The first electron miniband of an InGaAs-based superlattice with three layers in 10 nm

At zero in-plane momentum, an electron's envelope u(z) has H = −(d/dz) p (d/dz) + V, with p = (38.1/m) meV nm² for a relative mass m. These model layers repeat without end:

layer | material | d (nm) | V (meV) | m
1 | In0.52Al0.48As | 2 | 520 | 0.075
2 | In0.53Ga0.47As | 6 | 0 | 0.043
3 | InP | 2 | 240 | 0.08

Enclose miniband 1 for all Bloch vectors, in meV.

All bounds are rounded outwards (lower ones down, upper ones up). Widths, gaps and percentages come from the printed bounds.

A free (Neumann) cut lets u jump, so it can only lower the levels. A hard (Dirichlet) one forces u = 0, and can only raise them. Neither leaves any dependence on the Bloch vector. Cutting all three interfaces leaves boxes with levels V + p(jπ/d)², from j = 0 if free and j = 1 if hard. Here p ≈ 508, 886, 476.3 and pπ²/d² ≈ 1253, 243, 1175. Rounded outwards, the free levels start 0, 240 and the hard ones 243, 972.

Each level is certified by a count. A layer's solution with end values u and w gives ⟨H − E⟩ = a(u² + w²) − 2buw, where q = √(|E − V|/p), a = pq cot qd and b = pq/sin qd (hyperbolic if E < V). Adding these forms gives an exact Schur complement, a cyclic matrix in which neighbouring interfaces couple by −b (the last by +b if u is antiperiodic). So the levels below E number Σ ⌊qd/π⌋, over layers with E > V, plus that matrix's negative pivots (Wittrick–Williams).

By Floquet theory the bottom of miniband 1 is the first periodic level. At E = 79.5, with p and q unrounded in the later columns:

layer | E − V | q | qd | a | b
1 | −440.5 | 0.9312 | 1.862 | 496.43 | 150.56
2 | 79.5 | 0.2995 | 1.797 | −61.15 | 272.36
3 | −160.5 | 0.5805 | 1.161 | 336.60 | 191.99

From the interface before layer 1, the diagonal is 833.03, 435.28, 275.45 and the corner entry −191.99. These rounded entries have pivots 833, 408, 0.15, of the same signs as the exact ones, so the count is 0 + 0 = 0 and the bottom is above 79.5.

The top of miniband 1 is the first antiperiodic level. At E = 89.4:

layer | E − V | q | qd | a | b
1 | −430.6 | 0.9207 | 1.841 | 491.84 | 152.19
2 | 89.4 | 0.3176 | 1.906 | −98.00 | 298.02
3 | −150.6 | 0.5623 | 1.125 | 330.96 | 194.46

From the interface before layer 1, the diagonal is 822.80, 393.84, 232.96 and the corner entry 194.46. These rounded entries have pivots 823, 366, −0.78, of the same signs as the exact ones, so the count is 0 + 1 = 1 and the top is below 89.4.

Bisecting on the same count gives the levels for each choice of cut:

cut at | bottom ≥ | top ≤ | excess over the last row's width | time
every interface | 0 | 243 | 2375% | –
middle of layer 1 only | 76.2 | 92.9 | 70% | 51 ms on average
middle of layer 2 only | 72 | 289 | 2110% | –
middle of layer 3 only | 67.3 | 102.5 | 258% | –
no cut | 79.51 | 89.33 | – | 25 ms

The free cut in layer 1 loses about 3.3 at the bottom. Adding γu² just after it and subtracting γu² just before it changes nothing in the uncut crystal, but makes the bound 78.61 at γ = 110, 79.51 at γ = 220 and 42.31 at γ = 450 meV nm. These γ are chosen from the uncut crystal's edge state, as about half, once and twice its p(du/dz)/u ≈ 223 there.

With no cut, the bottom is also at most 79.52 and the top at least 89.32, so the width lies in [9.80, 9.82]. Miniband 2 starts in [306.11, 306.12], so the gap above lies in [216.78, 216.80].